Building a superpotential for a sum of two powers in four dimensions, one function at a time

In the continuum in four dimensions, H = −∇² + V(r) (ħ = 1, mass ½), with V(r) = r² + 4√r. Bound the lowest level E with ℓ = 0 and with ℓ = 2 by factorizing H. Errors are relative to the kinetic energy.

Bounds are rounded outwards (lower ones down, upper ones up). Errors come from the printed numbers, unless stated otherwise.

For ℓ = 0 and any φ(r), let A = d/dr − 3/(2r) + φ. On reduced radial functions H = A†A + L, where L = V + φ′ + 3φ/r − φ², so E ≥ inf L (Barta), as A†A ≥ 0. If the solution of Au = 0 has a finite norm and energy, it gives the upper bound ⟨L⟩. Maximizing inf L is a convex problem. Of 34 candidate terms, each step adds the one that does best and can be rounded and proved in interval arithmetic, with near ties going to the shorter formula. A few of the others, picked by rank, are compared with it, using unrounded and uncertified optima. The tables give each step's bounds, L at a few radii, and the time to round and prove the lower bound. Errors are measured from the middle of the node count's interval.

1. Alone, √r leaves an error of 18%. Using r e^(−0.5r) instead would make it 1.2 times as large, and using √(0.2 + r) instead would make it 1.2 times as large. With φ = 1.4√r, L = 4.9/√r + 4√r − 1.96r + r² ≥ 7.92, tightest at r ≈ 1.1. Here u = r^(3/2) exp(−14r^(3/2)/15).
2. Adding r/√(25 + r²) removes 96% of the error. That gain would be 98% as large with r, under 1% with √(5 + r) and under 1% with 1/r. With φ = 0.39√r + 4.98r/√(25 + r²), L = 1.365/√r + 4√r − 0.1521r + r² + 19.92/√(25 + r²) − 3.8844r^(3/2)/√(25 + r²) − 24.8004r²/(25 + r²) − 4.98r²/(25 + r²)^(3/2) ≥ 8.357, tightest at r ≈ 1.5. Here u = r^(3/2) exp(−0.26r^(3/2) − 4.98√(25 + r²)).
3. Adding r e^(−0.04r²) removes 37% of the error. That gain would be 95% as large with r e^(−2r), under 1% with e^(−5r) and under 1% with 1/r. With φ = 0.44√r + 7r/√(25 + r²) − 0.459r e^(−0.04r²), φ′ = 0.22/√r + 175/(25 + r²)^(3/2) + 0.01836(2r² − 25)e^(−0.04r²) and L ≥ 8.364, tightest at r ≈ 0.78 and 1.7.
4. Adding r e^(−5r) removes 87% of the error. That gain would be 97% as large with r/(0.04 + r²). With φ = 0.467√r + 7.7r/√(25 + r²) − 0.63012r e^(−0.04r²) − 0.495r e^(−5r), φ′ = 0.2335/√r + 192.5/(25 + r²)^(3/2) + 0.0252048(2r² − 25)e^(−0.04r²) + 0.495(5r − 1)e^(−5r) and L ≥ 8.3744, tightest at r ≈ 0.93 and 1.8.
5. Adding r e^(−0.5r) removes 43% of the error. That gain would be 95% as large with r/(4 + r²). With φ = 0.41√r + 8.32r/√(25 + r²) − 0.7591r e^(−0.04r²) − 0.374r e^(−5r) + 0.09677r e^(−0.5r), φ′ = 0.205/√r + 208/(25 + r²)^(3/2) + 0.030364(2r² − 25)e^(−0.04r²) + 0.374(5r − 1)e^(−5r) + 0.048385(2 − r)e^(−0.5r) and L ≥ 8.37508, tightest at r ≈ 1.0 and 1.7.

A validated node count gives 8.37597397 < E < 8.37597399, with a kinetic energy near 2.60.
step | lower | error | upper | error | L(0.3) | L(0.71) | L(1.1) | L(1.6) | L(2) | time
1 | 7.92 | 18% | 8.441 | 2.5% | 10.64 | 8.30 | 7.92 | 8.36 | 9.20 | 10 ms
2 | 8.357 | 0.73% | 8.37643 | 0.018% | 8.484 | 8.361 | 8.365 | 8.361 | 8.428 | 40 ms
3 | 8.364 | 0.46% | 8.376052 | 0.0030% | 8.578 | 8.366 | 8.369 | 8.365 | 8.374 | 70 ms
4 | 8.3744 | 0.061% | 8.3759762 | 0.000085% | 8.3800 | 8.3756 | 8.3749 | 8.3751 | 8.3751 | 0.1 s
5 | 8.37508 | 0.034% | 8.3759755 | 0.000058% | 8.38500 | 8.37582 | 8.37512 | 8.37511 | 8.37586 | 0.4 s

Refitting without one term multiplies the final unrounded error by 19 (√r), 12 (r/√(25 + r²)), 5.6 (r e^(−0.04r²)), 5.6 (r e^(−5r)) and 1.7 (r e^(−0.5r)). At step 3 the dual optimum (uncertified), the lowest-energy distribution that these terms can't rule out, puts probabilities 0.58 and 0.42 at r ≈ 0.773 and 1.69. Its ⟨r⟩ ≈ 1.16 and ⟨V⟩ ≈ 5.77 compare with the true 1.16 and 5.78.

For ℓ = 2, L = V + φ′ + 7φ/r − φ².

1. Alone, r e^(−0.2r) leaves an error of 6.5%. Using r/√(4 + r²) instead would make it 1.4 times as large, and using √r instead would make it 1.6 times as large. With φ = 1.7r e^(−0.2r), L = 4√r + r² + 13.6e^(−0.2r) − 0.34r e^(−0.2r) − 2.89r²e^(−0.4r) ≥ 13.1, tightest at r ≈ 1.9.
2. Adding r/√(4 + r²) removes 88% of the error. That gain would be 35% as large with r e^(−0.25r²). With φ = 6.2r e^(−0.2r) − 8.452r/√(4 + r²), L = 4√r + r² + 49.6e^(−0.2r) − 1.24r e^(−0.2r) − 67.616/√(4 + r²) − 38.44r²e^(−0.4r) + 104.8048r²e^(−0.2r)/√(4 + r²) − 71.436304r²/(4 + r²) + 8.452r²/(4 + r²)^(3/2) ≥ 13.37, tightest at r ≈ 1.3 and 2.2.
3. Adding r removes 33% of the error. That gain would be 34% as large with r/√(25 + r²). With φ = 3.5r e^(−0.2r) − 4.4r/√(4 + r²) + 0.377r, L = 3.016 + 4√r + 0.857871r² + 28e^(−0.2r) − 0.7r e^(−0.2r) − 2.639r²e^(−0.2r) − 35.2/√(4 + r²) + 3.3176r²/√(4 + r²) − 12.25r²e^(−0.4r) + 30.8r²e^(−0.2r)/√(4 + r²) − 19.36r²/(4 + r²) + 4.4r²/(4 + r²)^(3/2) ≥ 13.382, tightest at r ≈ 1.2 and 2.1.

A validated node count gives 13.40618 < E < 13.40619, with a kinetic energy near 4.72.
step | lower | error | upper | error | L(0.7) | L(1.3) | L(1.8) | L(2.3) | L(3) | time
1 | 13.1 | 6.5% | u ∉ L² | – | 14.38 | 13.49 | 13.11 | 13.36 | 15.00 | 10 ms
2 | 13.37 | 0.77% | u ∉ L² | – | 13.765 | 13.371 | 13.385 | 13.376 | 13.894 | 50 ms
3 | 13.382 | 0.51% | 13.4075 | 0.028% | 13.499 | 13.384 | 13.389 | 13.395 | 13.791 | 70 ms

At step 2 the dual optimum (uncertified), the lowest-energy distribution that these terms can't rule out, puts probabilities 0.436 and 0.564 at r ≈ 1.28 and 2.18. Its ⟨r⟩ ≈ 1.79 and ⟨V⟩ ≈ 8.70 compare with the true 1.78 and 8.69.

These factorizations alone put the excitation energy between 5.006 and 5.033.